Sum-rule bounds on the frontier π polarizability of the phenalenyl radical

The phenalenyl radical, C₁₃H₉, has the SMILES [CH]1C=Cc2cccc3cccc1c23, whose order numbers its heavy atoms. It is held planar, with these (y, z) in Å and their images under y → −y: C1 (−1.21, −2.13), C2 (0, −2.82), C4 (1.24, −0.72), C5 (2.45, 0.02), C6 (2.44, 1.41), C7 (1.24, 2.12), C8 (0, 1.43), C13 (0, 0). Hydrogens lie on the outer bisectors, with C–H = 1.09 Å. Ĥ is the Coulomb Hamiltonian of 7 of its 13 valence π electrons (80 electrons in all are frozen) in 7 orbitals: π₄² π₅² π₆² π₇¹ of Hartree–Fock (ROHF) in 6-31G, and the lowest 3 of the 6 virtual π combinations closest to the STO-3G space. Its rounded integrals define a finite-basis problem, not the continuum one. Energies are in Eh, with totals counted from E(ROHF) = −497.351 Eh. The spin-averaged Fock levels are π₄ −0.330 (15% each on C1 and C3), π₅ −0.329 (23% on C8), π₆ −0.327 (24% each on C13 and C2), π₇ −0.096 (18% each on C7 and C9), π₈ 0.217 (25% on C2), π₉ 0.221 (24% on C8) and π₁₀ 0.222 (15% each on C12 and C4). Percentages are uncertified weights of orbitals on atoms and, below, of vectors in excitations i → a of the ROHF determinant (only the largest are listed).

ψ is the lowest of 392 ²A₂ states (in C₂v). An excited state n, at ω above it, has strength s = |⟨n|Z|ψ⟩|², where Z sums the electrons' coordinates. Bound α_zz = 2Σs/ω, and likewise α_yy, in atomic units, from the sums m_k = Σsωᵏ, which are expectation values in ψ, and a sharp floor under ω. Bounds are rounded outwards. Widths are taken from the printed bounds; other table entries, intermediate steps and diagnostics use unrounded values.

Z takes ψ into 391 excited ²A₂ states, as 23% π₄ → π₇, 22% π₆ → π₈ and 20% π₇ → π₁₀. The lowest (78% π₄ → π₇) has ω ≥ Δ = 0.152. Both ψ and Δ come from an untimed diagonalization, and are then verified. The sums are m₀ = 12.5591, m₁ = 4.59363, m₂ = 1.77999 and m₃ = 0.721057. Putting every ω at Δ gives Unsöld's α_zz ≤ 2m₀/Δ = 25.118/0.152 ≈ 166. The mean is a₁ = m₁/m₀ = 0.36576, so by convexity α_zz ≥ 25.118/0.36576 ≈ 68.6. With the variance b₁² = m₂/m₀ − a₁² ≈ 0.00795, the worst case is a 2×2 matrix with elements a₁, b₁ and a* that has one level at Δ. That needs a* = 0.152 + 0.00795/(0.36576 − 0.152) ≈ 0.1892, so α_zz ≤ 25.118/(0.36576 − 0.00795/0.1892) ≈ 77.6. From m₃ the true element is a₂ ≈ 0.3355, and 25.118/(0.36576 − 0.00795/0.3355) ≈ 73.4 is a lower bound again. In general the sums through m_2k fix k Lanczos steps, and α_zz = 2m₀/(a₁ − b₁²/(a₂ − b₂²/…)). As the derivatives of 1/ω alternate in sign, this is too low when cut off after a_k (Gauss), and too high when closed by the a* that puts a pole at Δ (Radau):
k | a_k | b_k | a* | α_zz ≥ | ≤ | width/middle
1 | 0.3658 | 0.08916 | 0.1892 | 68.6 | 77.6 | 12%
2 | 0.3355 | 0.1994 | 0.4239 | 73.4 | 75.5 | 2.8%
3 | 0.7870 | 0.3157 | 0.4265 | 74.34 | 74.85 | 0.68%
4 | 0.8330 | 0.4565 | 0.6648 | 74.54 | 74.72 | 0.24%
5 | 0.9492 | 0.4701 | 0.9288 | 74.642 | 74.699 | 0.076%
6 | 1.142 | 0.4054 | 0.9245 | 74.683 | 74.696 | 0.017%

The 6 steps take 1 ms. At k = 2, Gauss puts the rounded strengths 5.23 at 0.260 and 7.33 at 0.441, and Radau 1.28 at 0.152, 10.53 at 0.375 and 0.75 at 0.598. The uncertified spectrum's main lines are 0.676 at 0.152 (78% π₄ → π₇), 2.69 at 0.254 (73% π₇ → π₁₀) and 5.10 at 0.396 (29% π₅ → π₈). Radau's pole at Δ gives 22% of its bound, and the real level 12% of α_zz. The upper side has 38% of the unrounded slack. The oscillator strengths sum to 2m₁ = 9.19, against 7 active electrons, and Kirkwood's continuum formula 4m₀²/7 = 90.13 is no lower bound here: it exceeds the upper one.

Y takes ψ into 392 excited ²B₁ states, as 18% π₅ → π₇, 14% π₇ → π₉ and 13% π₄ → π₉. The lowest (56% π₅ → π₇) has ω ≥ Δ = 0.150. Here m₀ = 12.39, so α_yy ≤ 24.77/0.150 ≈ 166, and then:
k | a_k | b_k | a* | α_yy ≥ | ≤ | width/middle
1 | 0.3645 | 0.09083 | 0.1885 | 67.9 | 77.3 | 13%
2 | 0.3360 | 0.1981 | 0.4161 | 72.8 | 75.0 | 3.0%
3 | 0.7883 | 0.3178 | 0.4213 | 73.80 | 74.33 | 0.72%
4 | 0.8299 | 0.4589 | 0.6654 | 74.01 | 74.20 | 0.26%

By each table's last row, the difference α_zz − α_yy lies in [0.483, 0.686], and its sign is settled at k = 3. At a frequency ν < 0.152, 2/ω becomes 1/(ω − ν) + 1/(ω + ν). At k = 6, the ν² coefficient of α_zz lies in [969.8, 976.8], and α_zz(ν) in:
ν | k = 1 | k = 2 | k = 6
0.046 | [69.7, 80.8] | [75.0, 78.1] | [76.842, 76.875]
0.091 | [73.2, 94.2] | [80.5, 88.5] | [84.81, 85.07]
0.14 | [80.4, 221.9] | [93.5, 178.7] | [122, 140]